The mean repulsion in the lowest ⁵P° level of Fe²²⁺, from bounds on energies

Fe²²⁺ has four electrons around a clamped point nucleus of charge Z = 26. In the continuum, H = Σᵢ(pᵢ²/2 − 26/rᵢ) + Σᵢ<ⱼ 1/rᵢⱼ hartree. The sector ⁵P° has spin 2, L = 1 and odd parity, with multiplets at E₁ ≤ E₂ ≤ …. Enclose the mean of A = Σᵢ<ⱼ 1/rᵢⱼ in the exact state at E₁.

Bounds are rounded outwards (lower ones down, upper ones up), with the last percentage rounded down. Widths and that percentage come from the printed numbers.

Let E(s) be the lowest ⁵P° level of H + sA. Using the exact state as a trial function for it gives E(s) ≤ E₁ + s⟨A⟩. So an upper bound on E₁ and a lower bound on E(s) confine ⟨A⟩, from below if s > 0 and from above if s < 0. With 320 Gaussians exp(−Σ aᵢⱼ rᵢ·rⱼ) times one component of a vector u, with u linear in the rᵢ, projected on ⁵P°, E₁ ≤ −524.271. That state has ⟨A⟩ = 19.818, which isn't a bound. A separate calculation gives E₁ ≥ −524.298 and E₂ ≥ −522.886.

The free step is s = −1, where the sector begins with 1s2s2p3s, 1s2s2p3d and 1s2p²3p at −544.556. It gives ⟨A⟩ ≤ 20.285. For comparison, unscreened orbitals (97.0% 1s2s2p3s, 2.0% 1s2p²3p and 1.0% 1s2s2p3d) have 0.7979Z = 20.745.

Smaller steps need Temple's inequality, and so a lower bound ρ on the second level of H + sA. For s > 0, A ≥ 0 lets ρ stay at −522.886. For s < 0, H + sA = (1 − |s|)H + |s|(H − A), so ρ = −522.886(1 − |s|) − 544.556|s| will do. We reoptimize the Gaussians for each s, and use the form of the inequality that weights the residual by inverse kinetic energy, in ball arithmetic. The sixth column is the width of E(s)'s enclosure divided by the size of s.
s | ρ | E(s) ≤ | E(s) ≥ | ⟨A⟩ | width per step | seconds
−0.03 | −523.537 | −524.866 | −525.097 | ≤ 27.54 | 7.7 | 170
−0.01 | −523.103 | −524.470 | −524.695 | ≤ 42.4 | 23 | 160
−0.003 | −522.952 | −524.331 | −524.555 | ≤ 94.7 | 75 | 170
0.003 | −522.886 | −524.212 | −524.444 | ≥ −57.7 | 77 | 160
0.01 | −522.886 | −524.073 | −524.332 | ≥ −6.1 | 26 | 170
0.03 | −522.886 | −523.677 | −524.068 | ≥ 6.7 | 13 | 170

The best steps are 0.03 and −1, so 6.7 ≤ ⟨A⟩ ≤ 20.285, a width of 69% of 19.818. At s = 0 the same inequality gives E₁ ≥ −524.504, a width of only 0.23.

With −524.298 ≤ E₁ ≤ −524.271, the virial theorem 2E₁ = ⟨A⟩ − 26⟨Σ1/rᵢ⟩ puts ⟨Σ1/rᵢ⟩ in [40.58, 41.12], against 41.89 without repulsion. By Jensen's inequality the mean distance between two electrons is at least 6/20.285 ≥ 0.295, and the trial state's is 0.434. The unscreened 20.745 is at least 2.2% too high.